A moment hierarchy for spins 1/2 on a rectified hexagonal prism

All 18 sites have spin s = 1/2. H = Σ J Sᵢ·Sⱼ over 36 bonds:
J = 1 on the path 1–2–…–18, 1–3, 1–9, 1–10, 2–11, 2–14, 3–5, 4–8, 4–9, 5–7, 6–15, 6–16, 7–18, 8–18, 10–12, 11–14, 12–17, 13–15, 13–17, 16–18
It has 262,144 states and 24 site symmetries. Enclose its ground-state energy E₀.

Bounds are rounded outwards (lower ones down, upper ones up). Gaps and percentages come from the printed bounds.

Luttinger–Tisza. The matrix J has det(x − J) = x(x + 2)⁷(x + 1)²(x − 1)⁴(x − 2)(x − 3)²(x − 4). Its lowest eigenvalue is −2 (7-fold), so J + μ ⪰ 0 for μ = 2. Then H + ½Σ μSᵢ² is a sum of squares, and E₀ ≥ −½Σ μ s(s+1) = −½(18×2×0.75) ≥ −13.5000. With s² instead, unentangled states have ⟨H⟩ ≥ −4.5000.

Or split H into solvable pieces and their symmetry images, and add up the minima. S(A) sums the spins on the sites A:
  0.5 S(1,2,3)² ≥ 0.5×(1/2)×(3/2) = 0.375 [12 images]
Subtract the squares' s(s+1) terms, 18×0.75 = 13.5. So E₀ ≥ 12×0.375 − 13.5 = −9. Luttinger–Tisza's optimum would make 0.5 S(1,2,3)² ≈ 0.00, below its minimum.

From above, couple spins of sizes a and b to c (a ⊗ b → c), step by step. In a coupled state Sᵢ acts as gᵢS(A) (projection theorem), with g = 1 at first. Joining A to B adds the energy K times the product S(A)·S(B), where K = Σ J gᵢgⱼ over the bonds between them:
  Align S(1,4) to 1: g = 1/2.
  Align S(2,10) to 1: g = 1/2.
  Align S(3,9) to 1: g = 1/2.
  Align S(12,14) to 1: g = 1/2.
  S₆ with S₁₅, 1/2 ⊗ 1/2 → 0: product (0 − 0.75 − 0.75)/2 = −0.75, K = 1, energy −0.75.
  S(12,14) with S₁₃, 1 ⊗ 1/2 → 1/2: product (0.75 − 2 − 0.75)/2 = −1, K = 2×1×(1/2) = 1, energy −1; g scales by (2 − 1)/0.75 = 4/3 and −1/3.
  S₁₆ with S₁₇, 1/2 ⊗ 1/2 → 0: product (0 − 0.75 − 0.75)/2 = −0.75, K = 1, energy −0.75.
  S₈ with S₁₈, 1/2 ⊗ 1/2 → 0: product (0 − 0.75 − 0.75)/2 = −0.75, K = 1, energy −0.75.
  S(2,10) with S(12,13,14), 1 ⊗ 1/2 → 1/2: product (0.75 − 2 − 0.75)/2 = −1, K = 2×1×(1/2)×(2/3) = 2/3, energy −2/3; g scales by (2 − 1)/0.75 = 4/3 and −1/3.
  S(1,4) with S(3,9), 1 ⊗ 1 → 0: product (0 − 2 − 2)/2 = −2, K = 4×1×(1/2)×(1/2) = 1, energy −2.
  S₅ with S₇, 1/2 ⊗ 1/2 → 0: product (0 − 0.75 − 0.75)/2 = −0.75, K = 1, energy −0.75.
  S(2,10,12,13,14) with S₁₁, 1/2 ⊗ 1/2 → 0: product (0 − 0.75 − 0.75)/2 = −0.75, K = 2×1×(2/3) + 2×1×(−2/9) = 8/9, energy −2/3.
So E₀ ≤ −4×0.75 − 1 − 2×2/3 − 2 = −22/3, with S = 0.

Matrix-product states of spin 0 keeping 10, 30, 100 and 126 multiplets (2 s) certify E₀ ≤ −7.9774, −8.0563, −8.0644 and −8.0644. From below, minimize ⟨H⟩ over moments that obey ⟨O†O⟩ ≥ 0 for O in a growing span of operators, and two commutator conditions that any ground state meets. Quadratics are Sᵢ·Sⱼ, Sᵢ×Sⱼ and the symmetric traceless tensors SᵢᵃSⱼᵇ. Gaps are relative to the best trial energy, −8.0644:
  the identity and the 18 spins, which is Luttinger–Tisza with the best μ (13 moments, <0.1 s): E₀ ≥ −13.5000, gap 67%
  + quadratics on the 36 bonds (105 moments, 0.1 s): E₀ ≥ −9.0001, gap 12%
  + quadratics on 96 pairs within distance 2 (400 moments, 0.6 s): E₀ ≥ −8.8179, gap 9.3%
  + quadratics on all 153 pairs (462 moments, 1 s): E₀ ≥ −8.7287, gap 8.2%
  + ⟨[H, Sᵢ·Sⱼ×Sₖ]⟩ = 0 (462 moments, 1 s): E₀ ≥ −8.7181, gap 8.1%
  + ⟨[O†, [H, O]]⟩ ≥ 0 (462 moments, 4 s): E₀ ≥ −8.6590, gap 7.4%
  + Sᵢ(Sⱼ·Sₖ) and Sᵢ·Sⱼ×Sₖ on connected sites (1887 moments, 11 s): E₀ ≥ −8.3134, gap 3.1%
So −0.46186 ≤ E₀/18 ≤ −0.44802. Entanglement gains at least −4.5 + 8.0644 = 3.5644, and the enclosure's width, 0.249, is 7.0% of that.

The quadratics gain 4.7713 in reaching −8.7287. That bound falls to −8.8483 (3% of the gain lost) without Sᵢ·Sⱼ, falls to −8.8990 (4% of the gain lost) without Sᵢ×Sⱼ and falls to −8.7669 (under 1% of the gain lost) without the tensors.

Uncertified mean ⟨Sᵢ·Sⱼ⟩ in the last relaxation (trial state in brackets), for 123 of the 153 pairs:
  distance 1: −0.234 (−0.229) on 24 pairs like 1–2, −0.224 (−0.214) on 12 pairs like 2–3
  distance 2: 0.020 (−0.021) on 6 pairs like 1–4, 0.054 (0.075) on 24 pairs like 1–5, 0.010 (−0.020) on 12 pairs like 2–5, 0.059 (0.036) on 12 pairs like 2–9, 0.027 (0.046) on 6 pairs like 2–10
  distance 3: 0.006 (0.002) on 24 pairs like 1–6
  distance 4: 0.002 (0.013) on 3 pairs like 1–16
The pieces' gap of 12% arises as the trial state's unrounded correlations give 0.5 S(1,2,3)² ≈ 0.45 against 0.375.

With ⟨H⟩ at most the trial energy, quadratics and commutators certify that in any ground state ⟨Sᵢ·Sⱼ⟩, averaged over the 12 pairs like 2–3, is in [−0.379, −0.058], out of [−0.75, 0.25]. Likewise S(S+1) ≤ 5.4, so the total spin is at most 1.